Bound states of a network with twelve attractive vertices and four leads

The wires are BC, GI of length 1; BE, DI, EF, GH of length 2; AB, BD, CH, EG, GJ, JK, JL, JM, KN of length 3. Half-infinite leads start at H, J and N (two of them). A continuous ψ has the energy ∫ψ′² + Σαψ(vertex)², with α = −2 at A, B, E, F, I, K and N; α = −1 at C, D, H, J and M; α = 0 at G and L. Count the levels λ = −κ² below the continuum, and bound them.

Bounds on λ and κ are rounded outwards (lower ones down, upper ones up), and for the supersolution κ coth κℓ is rounded down and κ/sinh κℓ up. Percentages and factors come from the printed bounds, and are rounded up.

For given vertex values, named after the vertices, the least energy is approached with ψ linear on the wires and nearly constant on the leads:

−5A²/3 + B²/6 + C²/3 − D²/6 − 2E²/3 − 3F²/2 + 13G²/6 − H²/6 − I²/2 + J²/3 − 4K²/3 + L²/3 − 2M²/3 − 5N²/3 − 2AB/3 − 2BC − 2BD/3 − BE − 2CH/3 − DI − EF − 2EG/3 − GH − 2GI − 2GJ/3 − 2JK/3 − 2JL/3 − 2JM/3 − 2KN/3
= −(5/3)(A + B/5)² − (3/2)(F + E/3)² + (1/3)(L − J)² − (2/3)(M + J/2)² − (5/3)(N + K/5)² − (19/15)(K + 5J/19)² + (29/114)(J − 38G/29)² + (1/3)(C − 3B − H)² − (1/6)(D + 2B + 3I)² − (1/2)(E + B + 2G/3)² − (1/2)(H + 2B + G)² + (2/5)(B + 10G/3 + 5I/2)² − (520/261)(G + 87I/40)² + (317/40)I².

With nine negative squares, there are exactly nine negative levels.

Cutting every wire at its midpoint lowers all levels, and forcing ψ = 0 at a vertex's neighbours raises the lowest. Either way, each attractive vertex is left at the centre of a star, whose κ solves one equation.

vertex | cut star | pinned star
A | κ[tanh(3κ/2)] = 2, κ ≤ 2.01 | κ[coth(3κ)] = 2, κ ≥ 1.99
B | κ[tanh(κ/2) + tanh(κ) + 2 tanh(3κ/2)] = 2, κ ≤ 0.76 | unbound: Σ1/ℓ = 13/6 ≥ 2
C | κ[tanh(κ/2) + tanh(3κ/2)] = 1, κ ≤ 0.816 | unbound: Σ1/ℓ = 4/3 ≥ 1
D | κ[tanh(κ) + tanh(3κ/2)] = 1, κ ≤ 0.714 | κ[coth(2κ) + coth(3κ)] = 1, κ ≥ 0.323
E | κ[2 tanh(κ) + tanh(3κ/2)] = 2, κ ≤ 0.879 | κ[2 coth(2κ) + coth(3κ)] = 2, κ ≥ 0.566
F | κ[tanh(κ)] = 2, κ ≤ 2.066 | κ[coth(2κ)] = 2, κ ≥ 1.99
H | κ[1 + tanh(κ) + tanh(3κ/2)] = 1, κ ≤ 0.484 | κ[1 + coth(2κ) + coth(3κ)] = 1, κ ≥ 0.136
I | κ[tanh(κ/2) + tanh(κ)] = 2, κ ≤ 1.362 | κ[coth(κ) + coth(2κ)] = 2, κ ≥ 0.742
J | κ[1 + 4 tanh(3κ/2)] = 1, κ ≤ 0.345 | unbound: Σ1/ℓ = 4/3 ≥ 1
K | κ[2 tanh(3κ/2)] = 2, κ ≤ 1.082 | κ[2 coth(3κ)] = 2, κ ≥ 0.994
M | κ[tanh(3κ/2)] = 1, κ ≤ 1.082 | κ[coth(3κ)] = 1, κ ≥ 0.994
N | κ[2 + tanh(3κ/2)] = 2, κ ≤ 0.717 | κ[2 + coth(3κ)] = 2, κ ≥ 0.658

So −4.27 ≤ λ₁ ≤ −3.96.

For given vertex values, the least energy plus κ²∫ψ² is a quadratic form. Its matrix Q has the diagonal α + κ×(leads) + Σκ coth κℓ and the off-diagonals −κ/sinh κℓ. At κ = 2.01, (κ coth κℓ, κ/sinh κℓ) is (2.083, 0.549) for ℓ = 1; (2.011, 0.073) for ℓ = 2; (2.010, 0.010) for ℓ = 3. Rounded down and applied to (1, 1, 1, 1, 1, 20, 1, 1, 1, 1, 1, 1, 1, 1), Q gives

A: 0.010×1 − 0.010×1 = 0
B: 6.114×1 − 0.010×(1 + 1) − 0.549×1 − 0.073×1 = 5.472
C: 3.093×1 − 0.549×1 − 0.010×1 = 2.534
D: 3.021×1 − 0.010×1 − 0.073×1 = 2.938
E: 4.032×1 − 0.073×(1 + 20) − 0.010×1 = 2.489
F: 0.011×20 − 0.073×1 = 0.147
G: 8.114×1 − 0.010×(1 + 1) − 0.073×1 − 0.549×1 = 7.472
H: 5.031×1 − 0.010×1 − 0.073×1 = 4.948
I: 2.094×1 − 0.073×1 − 0.549×1 = 1.472
J: 9.050×1 − 0.010×(1 + 1 + 1 + 1) = 9.01
K: 2.020×1 − 0.010×(1 + 1) = 2
L: 2.010×1 − 0.010×1 = 2
M: 1.010×1 − 0.010×1 = 1
N: 4.030×1 − 0.010×1 = 4.02

Such a positive vector with no negative row (a supersolution) makes Q positive semidefinite, so λ₁ ≥ −4.0401. In general Q has one negative pivot for each level below −κ². Take the pivots from A to N.

At κ = 2.001 they are 0.0010, 5.98, 3.03, 3.00, 4.00, 0.0010, 8.08, 5.00, 2.04, 9.01, 2.00, 2.00, 1.00, 4.00, and at 2 the negative one is F's −4.5×10⁻⁷, so −4.0041 ≤ λ₁ ≤ −4.0000.
At κ = 2 they are 2.5×10⁻⁵, 2.08, 2.93, 3.00, 4.00, −4.5×10⁻⁷, 8.15, 5.00, 2.04, 9.00, 2.00, 2.00, 1.00, 4.00, and at 1.999 the negative ones are A's −0.00098 and F's −0.0010, so −4.0000 ≤ λ₂ ≤ −3.9960.
At κ = 1.002 they are −0.993, 2.38, 1.02, 1.04, 1.04, −1.03, 4.36, 2.02, 0.113, 4.02, 0.011, 1.00, 0.0039, 0.024, and at 1.001 the negative ones are A's −0.99, F's −1.0 and N's −0.29, so −1.0041 ≤ λ₃ ≤ −1.0020.
At κ = 0.997 they are −0.998, 2.36, 1.01, 1.03, 1.03, −1.04, 4.34, 2.01, 0.103, 4.00, 0.0016, 0.995, −0.0046, 0.314, and at 0.996 the negative ones are A's −1.0, F's −1.0, K's −0.00039 and N's −1.5, so −0.9941 ≤ λ₄ ≤ −0.9920.
At κ = 0.947 they are −1.05, 2.19, 0.895, 0.937, 0.881, −1.11, 4.17, 1.86, 0.00064, 2.91, −0.097, 0.949, −0.051, 0.974, and at 0.946 the negative ones are A's −1.0, F's −1.1, I's −0.0014, K's −0.098 and M's −0.050, so −0.8969 ≤ λ₅ ≤ −0.8949.
At κ = 0.69 they are −1.29, 1.39, 0.249, 0.417, −0.131, −0.166, 5.12, 2.92, 0.021, 2.53, −0.588, 0.700, −0.300, 0.146, and at 0.689 the negative ones are A's −1.3, E's −0.14, F's −0.24, I's −0.049, K's −0.59 and M's −0.30, so −0.4761 ≤ λ₆ ≤ −0.4747.
At κ = 0.64 they are −1.33, 1.24, 0.099, 0.175, −2.14, −1.18, 3.23, 1.10, −0.625, 2.30, −0.680, 0.653, −0.348, 0.0023, and at 0.639 the negative ones are A's −1.3, E's −2.4, F's −1.2, I's −0.63, K's −0.68, M's −0.35 and N's −0.00059, so −0.4096 ≤ λ₇ ≤ −0.4083.
At κ = 0.437 they are −1.49, 0.738, −0.703, 0.197, −0.115, 0.318, 0.262, −2.83, 0.185, 1.06, −1.05, 0.448, −0.559, −0.559, and at 0.436 the negative ones are A's −1.5, C's −0.71, E's −0.12, G's −0.016, I's −0.095, K's −1.0, M's −0.53 and N's −0.56, so −0.19097 ≤ λ₈ ≤ −0.19009.
At κ = 0.262 they are −1.60, 0.423, −1.89, −0.0078, 0.355, −2.10, 2.19, −1.35, 0.194, 0.119, −1.97, −0.068, 2.14, −1.05, and at 0.261 the negative ones are A's −1.6, C's −1.9, D's −0.0087, F's −2.3, H's −1.5, J's −0.10, K's −0.31, M's −0.24 and N's −0.95, so −0.06865 ≤ λ₉ ≤ −0.06812.

Against those upper bounds, κ² of the deepest cut stars overstates the binding energies by at most 6.8%, 1.2%, 86%, 19%, 31%, 63%, 64%, a factor of 3.1 and a factor of 7.6, and the supersolution, with κ set just above the numerical ground state's, overstates the first by at most 1.1%.